Ground-state bootstrap of a circuit of five Josephson junctions on three islands

Superconducting islands 1, 2 and 3 and the ground, 0, are joined by the junctions 1–2, 1–3 (area 0.5), 2–0, 2–3 (area 0.5, flux phase π) and 3–0. A junction of the default area, 1, has capacitance C and Josephson energy 1, in units of e²/2C. H = 4nᵀc⁻¹n + V, where c is the capacitance matrix in units of C, nⱼ = −i ∂/∂φⱼ counts Cooper pairs, with no cut-off, and
  V = −cos φ₂ − cos φ₃ − 0.5 cos(φ₁ − φ₃) − cos(φ₁ − φ₂) + 0.5 cos(φ₂ − φ₃).
Bound the ground energy E₀ on both sides.

Bounds, including derived ones, are rounded outwards (lower ones down, upper ones up). Gaps and growth factors come from the printed numbers.

Here c = [1.5, −1, −0.5; −1, 2.5, −0.5; −0.5, −0.5, 2], so the charging energy is 4.75n₁² + 4.5n₁n₂ + 3.5n₁n₃ + 2.75n₂² + 2.5n₂n₃ + 2.75n₃². The ground state is invariant under (φ₁, φ₂, φ₃) → (−φ₁, −φ₂, −φ₃). For an angle θ, write i[H, θ] = 2κm with [θ, m] = i, and V′ = i[m, V]. The stationarity of m sin tθ is the recursion 2κt⟨m cos tθ m⟩ = ⟨V′ sin tθ⟩ − ½κt³⟨cos tθ⟩. For instance, at t = 1:
  θ = φ₁ − φ₃: κ = 4, m = 0.75n₁ + 0.25n₂ − 0.25n₃, V′ = 0.25 sin φ₂ − 0.25 sin φ₃ + 0.5 sin(φ₁ − φ₃) + 0.5 sin(φ₁ − φ₂) − 0.25 sin(φ₂ − φ₃)
    ⟨m cos θ m⟩ = (2 + ⟨cos φ₁⟩ − 16⟨cos(φ₁ − φ₃)⟩ − ⟨cos(φ₁ − φ₂)⟩ + 2⟨cos(φ₂ − φ₃)⟩ − ⟨cos(φ₁ + φ₂ − φ₃)⟩ − ⟨cos(φ₁ − 2φ₃)⟩ + ⟨cos(φ₁ − φ₂ − φ₃)⟩ − 2⟨cos(2φ₁ − 2φ₃)⟩ − 2⟨cos(2φ₁ − φ₂ − φ₃)⟩ + ⟨cos(φ₁ + φ₂ − 2φ₃)⟩)/64
  θ = φ₁ − φ₂: κ = 3, m = (5n₁ − n₂ + n₃)/6, V′ = (−sin φ₂ + sin φ₃ + 2 sin(φ₁ − φ₃) + 6 sin(φ₁ − φ₂) + sin(φ₂ − φ₃))/6
    ⟨m cos θ m⟩ = (6 + ⟨cos φ₁⟩ − ⟨cos(φ₁ − φ₃)⟩ − 18⟨cos(φ₁ − φ₂)⟩ + 2⟨cos(φ₂ − φ₃)⟩ − ⟨cos(φ₁ − φ₂ + φ₃)⟩ + ⟨cos(φ₁ − φ₂ − φ₃)⟩ − ⟨cos(φ₁ − 2φ₂)⟩ − 2⟨cos(2φ₁ − φ₂ − φ₃)⟩ − 6⟨cos(2φ₁ − 2φ₂)⟩ + ⟨cos(φ₁ − 2φ₂ + φ₃)⟩)/72

For a real periodic F, H is the local energy ε = (H exp F)/exp F plus a positive form in the operators ∂ⱼ − ∂ⱼF. Take
  F = 0.26 cos φ₂ + 0.26 cos φ₃ + 0.11 cos(φ₁ − φ₃) + 0.25 cos(φ₁ − φ₂) − 0.09 cos(φ₂ − φ₃)
  ∂₁F = −0.11 sin(φ₁ − φ₃) − 0.25 sin(φ₁ − φ₂)
  ∂₂F = −0.26 sin φ₂ + 0.25 sin(φ₁ − φ₂) + 0.09 sin(φ₂ − φ₃)
  ∂₃F = −0.26 sin φ₃ + 0.11 sin(φ₁ − φ₃) − 0.09 sin(φ₂ − φ₃)
  ε = −0.316 − 0.0611 cos φ₁ − 0.2499 cos φ₂ − 0.2499 cos φ₃ − 0.0375 cos(φ₁ − φ₃) − 0.2302 cos(φ₁ − φ₂) + 0.09295 cos 2φ₂ + 0.0845 cos(φ₂ + φ₃) + 0.0905 cos(φ₂ − φ₃) + 0.09295 cos 2φ₃ + 0.0286 cos(φ₁ + φ₂ − φ₃) + 0.0286 cos(φ₁ − 2φ₃) + 0.0325 cos(φ₁ − φ₂ + φ₃) − 0.0611 cos(φ₁ − φ₂ − φ₃) + 0.0325 cos(φ₁ − 2φ₂) − 0.0351 cos(2φ₂ − φ₃) − 0.0351 cos(φ₂ − 2φ₃) + 0.0242 cos(2φ₁ − 2φ₃) + 0.055 cos(2φ₁ − φ₂ − φ₃) + 0.09375 cos(2φ₁ − 2φ₂) − 0.0198 cos(φ₁ + φ₂ − 2φ₃) − 0.0225 cos(φ₁ − 2φ₂ + φ₃) + 0.01215 cos(2φ₂ − 2φ₃)
A sum of squares proves ε ≥ −0.88, so E₀ ≥ −0.88.

At level L, an operator O combines products of up to L of V's exponentials, and of up to L − 1 with one nⱼ. Every state has ⟨O†O⟩ ≥ 0, and the ground state is stationary and has ⟨O†[H, O]⟩ ≥ 0 too. The least and greatest ⟨H⟩ that they allow bound E₀, by exactly checked semidefinite duals. The gap is from the lower bound to the best trial energy, relative to the energy gained from V, −E₀ ≈ 0.506.

L | operators | lower, from ⟨O†O⟩ alone | lower | upper | gap | seconds
1 | 14 | −0.828 | −0.600 | none | 0.19 | 0.07
2 | 78 | −0.517 | −0.50648 | 1.244 | 0.0013 | 12

Trial states give E₀ ≤ −0.318 (a product state) and E₀ ≤ −0.50580 (all |nⱼ| ≤ 9). The bootstrap's upper bound can't pass about 0.15, the ground energy with n shifted by (0.5, 0, 0.5), whose commutators are the same. With constraints left out at level 2:

restriction | lower | distance from the best trial energy grows by
no exponential multiplies an nⱼ | −0.518 | ×18
⟨O†[H, O]⟩ ≥ 0 only at level 1, stationarity kept | −0.5140 | ×12
no new operator uses φ₃ | −0.521 | ×22

The constraints bound other means too. The last two columns are uncertified.

mean of | certified at level 2, with ⟨H⟩ ≤ the trial energy | an optimum of ⟨O†O⟩ ≥ 0 at level 1 | product state
cos(φ₁ − φ₂) | [0.300, 0.318] | 0.43 | 0.030
cos(φ₁ − φ₃) | [0.119, 0.134] | 0.28 | 0.029
cos φ₂ | [0.291, 0.309] | 0.43 | 0.31
cos(φ₂ − φ₃) | [0.039, 0.056] | 0.14 | 0.094

The mean of 0.5 cos(φ₂ − φ₃) is provably positive, so that term is frustrated. O = −sin φ₂ + sin φ₃ − 0.2 sin(φ₁ − φ₃) + 0.3 sin(φ₁ − φ₂) − sin(φ₂ − φ₃) has zero mean, ⟨O[H, O]⟩ ≤ 5.6 and ⟨O²⟩ ≥ 2.325, so E₁ − E₀ ≤ 2.409 (diagonalization gives 2.294). With a flux phase of 0 on junction 2–3 instead, level 2 and a trial state put E₀ in [−0.7147, −0.7132], lower by at least 0.206. Second-order perturbation theory gives −0.6032, which is provably too low.